Boundary terms in a cluster bound for the Hubbard model on the ruby lattice at n = 1

Spin-½ electrons move on an infinite two-dimensional lattice with sites A, B, C, D, E and F in each cell. Each cell's bonds, with the far end's cell offset in brackets, are of two types:
  α: A–B, A–F, B–C, C–D, D–E, E–F
  β: A–C(1,0), F–D(1,0), A–E(0,1), B–D(0,1), E–C(1,−1), F–B(1,−1)
Each site has four bonds.

  H = −Σ_bonds t T_ij + Σ_sites U d_i,

with T_ij = Σ_σ (c†_iσ c_jσ + h.c.), n_i = n_i↑ + n_i↓ and d_i = n_i↑ n_i↓. Here t = 1 and U = 10. There is n = 1 electron per site, and e is the ground-state energy per site.

Take the cluster A00 B00 F00 D01 E01 C10, with sites numbered 1 to 6 in that order. Sites are named by position, so B10 is site B of cell (1,0). Which equalities between the means of equivalent operators raise its lower bound on e most, once the weights of H's own terms are optimized?

Bounds are rounded outwards (lower ones down, upper ones up). Gaps and percentages come from the printed numbers.

Averaging a ground state over the lattice's symmetries keeps its energy and gives equivalent terms equal means. All sites are equivalent. So if a cluster operator h has the same total coefficient, for each type of term, as one cell of H − μ Σ n_i, then 6e − 6μ = ⟨h⟩, which is at least the lowest level λ of h over all sectors of particle number and Sᶻ. Each bound has its own best μ, and a cluster's means refer to a mixture of the lowest states of h with the right density. The cluster has the bonds α 12 13 45, β 15 16 24 56. Equal weights give
  h = −2(T_12 + T_13 + T_45) − 1.5(T_15 + T_16 + T_24 + T_56) + 10(d_1 + d_2 + d_3 + d_4 + d_5 + d_6) − μ[(n_1 + n_2 + n_3 + n_4 + n_5 + n_6)],
and e ≥ −0.7745 at μ ≈ 2.80. The largest sector has 400 states. Some of the means that should agree are (uncertified)
  d_1 0.090, d_2 0.061, d_3 0.058, d_4 0.061, d_5 0.066, d_6 0.038;
  T_12 0.622, T_13 1.141, T_45 0.772;
  T_15 0.329, T_16 0.231, T_24 0.777, T_56 0.868;
  n_1 1.004, n_2 1.010, n_3 1.004, n_4 0.999, n_5 0.987, n_6 0.995.
The optimized weights, at μ = 5.09, round to
  h = −2.92 T_12 − 2.5 T_13 − 0.58 T_45 − 2.66 T_15 − 2.17 T_16 − 0.4 T_24 − 0.77 T_56 + 41.36 d_1 + 5.11 d_2 + 3.01 d_3 + 0.45 d_4 + 7.92 d_5 + 2.15 d_6 − 20.75 n_1 − 2.49 n_2 − 1.41 n_3 − 0.17 n_4 − 4.24 n_5 − 1.48 n_6.
With 0, 1, 2, … electrons the lowest levels are about 0.00, −22.14, −28.37, −31.12, −32.75, −33.73, −34.058, −33.81, −32.97, −31.37, −28.38, −23.03, −1.08. The proved minimum gives e ≥ [−34.0576 + 5.09 × 6]/6 ≥ −0.5863.

Upper bounds come from trial states. Uncorrelated sites, filled at random so as to minimize just the on-site terms, have energy 0. A Hartree–Fock state in a doubled cell (local spins up to 0.47, hardly any net spin) gives e ≤ −0.3253. Separate strips holding 11/12 of the bonds, in matrix-product states of bond dimension 120, give e ≤ −0.3558. A gap is the distance from a lower bound to −0.3558, relative to the energy 0.3558 gained over the uncorrelated sites.

If operators O₁ and O₂ are equivalent in the lattice, a multiple of O₁ − O₂ may be added to h, and the best one forces ⟨O₁⟩ = ⟨O₂⟩. We write S_i for the spin at i, X_ij = Σ_σ (c†_iσ c_jσ + h.c.) n_i,−σ and S_ij = ½ c†_i σ c_j + h.c. (σ being the Pauli matrices). For the five types of operator whose means disagree most, among simple ones on up to three orbitals, imposing just the most violated relation gives
  S_4·S_25 − S_1·S_36, with mean 0.265: e ≥ −0.5661;
  S_5·S_6 − S_2·S_4, with mean 0.166: e ≥ −0.5822;
  n_3 S_1·S_6 − n_1 S_2·S_4, with mean 0.138: e ≥ −0.5823;
  n_4 T_26 − n_2 T_46, with mean 0.134: e ≥ −0.5855;
  n_1 S_3·S_5 − n_5 S_4·S_6, with mean 0.133: e ≥ −0.5828.
Each step below makes such trials and keeps the best, reoptimizing all coefficients. An arrow is a translation, and ~ another symmetry.
step | O₁ | O₂ | their sites | ⟨O₁⟩, ⟨O₂⟩ before | both after | lower bound | its rise as a share of the starting gap
1 | S_4·S_25 | S_1·S_36 | D01 B00 E01 ~ A00 F00 C10 | 0.049, −0.216 | −0.117 | −0.5661 | 8.8%
2 | n_1 S_3·S_5 | n_5 S_4·S_6 | A00 F00 E01 ~ E01 D01 C10 | 0.079, −0.096 | −0.007 | −0.5609 | 2.3%
3 | n_6 T_35 | n_1 T_46 | C10 F00 E01 ~ A00 D01 C10 | −0.101, −0.310 | −0.128 | −0.5574 | 1.5%
4 | S_6·S_15 | S_1·S_56 | C10 A00 E01 ~ A00 E01 C10 | −0.032, −0.107 | −0.053 | −0.5520 | 2.3%
5 | X_52 | X_36 | E01 B00 ~ F00 C10 | 0.049, −0.060 | 0.032 | −0.5501 | 0.8%
6 | S_2·S_14 | S_1·S_25 | B00 A00 D01 ~ A00 B00 E01 | −0.075, −0.132 | −0.091 | −0.5475 | 1.1%
7 | n_6 S_2·S_5 | n_5 S_3·S_6 | C10 B00 E01 ~ E01 F00 C10 | 0.143, 0.083 | 0.124 | −0.5467 | 0.3%
8 | S_5·S_14 | S_4·S_25 | E01 A00 D01 ~ D01 B00 E01 | −0.070, −0.117 | −0.089 | −0.5450 | 0.7%
9 | S_5·S_46 | S_1·S_26 | E01 D01 C10 ~ A00 B00 C10 | −0.137, −0.215 | −0.196 | −0.5436 | 0.6%
10 | X_56 | X_24 | E01 C10 ~ B00 D01 | 0.254, 0.201 | 0.224 | −0.5427 | 0.4%
11 | S_1·S_5 | S_2·S_4 | A00 E01 ~ B00 D01 | −0.144, −0.192 | −0.154 | −0.5423 | 0.2%
12 | X_25 | X_41 | B00 E01 ~ D01 A00 | 0.040, 0.003 | 0.019 | −0.5416 | 0.3%
13 | T_14 | T_25 | A00 D01 ~ B00 E01 | −0.006, −0.078 | −0.031 | −0.5387 | 1.3%
14 | n_5 S_2·S_6 | n_6 S_3·S_5 | E01 B00 C10 ~ C10 F00 E01 | 0.074, 0.012 | 0.034 | −0.5382 | 0.2%
15 | T_35 | T_26 | F00 E01 ~ B00 C10 | −0.099, −0.184 | −0.121 | −0.5373 | 0.4%

At step 4 the largest mismatch, 0.106 between X_52 and X_36, would have gained 0.0017, against 0.0054 for the one kept.

Optimizing the weights of H's terms imposes 15 relations and gives −0.5863. Whole families, with P_ij = c†_i↑ c†_i↓ c_j↓ c_j↑ + h.c., Y_ij = Σ_σ (c†_iσ c_jσ + h.c.)(n_i,−σ − n_j,−σ)² and R_kij = c†_k↑ c†_k↓ (c_i↓ c_j↑ + c_j↓ c_i↑) + h.c., add to that:
family | more relations | lower bound | share of that gap closed
+ S_k·S_ij | 31 | −0.5515 | 15%
+ d_k S_i·S_j | 31 | −0.5659 | 8.9%
+ Y_ij | 9 | −0.5695 | 7.3%
+ n_k S_i·S_j | 31 | −0.5708 | 6.7%
+ R_kij | 31 | −0.5711 | 6.6%
+ X_ij | 22 | −0.5713 | 6.5%
+ n_i n_j | 9 | −0.5714 | 6.5%
+ S_i·S_j | 9 | −0.5735 | 5.6%
+ n_k n_i n_j | 9 | −0.5739 | 5.4%
+ n_i d_j | 22 | −0.5746 | 5.1%
+ d_k T_ij | 31 | −0.5761 | 4.4%
+ P_ij | 9 | −0.5776 | 3.8%
+ n_k T_ij | 31 | −0.5802 | 2.6%
+ d_i d_j | 9 | −0.5850 | 0.6%
+ T_ij | 4 | −0.5852 | 0.5%
+ the families on up to two orbitals together | 93 | −0.5322 | 23%
The first eight families' largest mismatches at the optimized weights are S_4·S_25 0.049 against S_1·S_36 −0.216; d_6 S_1·S_3 −0.006 against d_1 S_4·S_5 −0.020; Y_35 −0.043 against Y_46 −0.153; n_3 S_1·S_6 −0.138 against n_1 S_2·S_4 −0.276; R_514 0.073 against R_136 0.053; X_63 0.094 against X_36 −0.036; n_1 n_4 0.999 against n_3 n_6 0.974; S_5·S_6 −0.110 against S_2·S_4 −0.276.
The last row took 35 s from a warm start, and the 15 chosen relations reach 91% of its gain over their starting point.

The gap 0.1764 of the best bound splits among the terms of H by the difference of their uncertified means:
term | coefficient per site | mean in the bound | in the best trial state | part of the gap
d_i | 10 | 0.05565 | 0.03156 | −0.2409
T_ij on α bonds | −1 | 0.66301 | 0.36839 | 0.2946
T_ij on β bonds | −1 | 0.42557 | 0.30302 | 0.1226
These approximate parts add up to 0.1763.

Result: −0.5322 ≤ e ≤ −0.3558, a gap of 50%. The lower bound comes from adding the families on up to two orbitals together, by a separate certificate that is not shown. The best mean-field energy found, −0.3253, is too high by 0.0305 to 0.2069.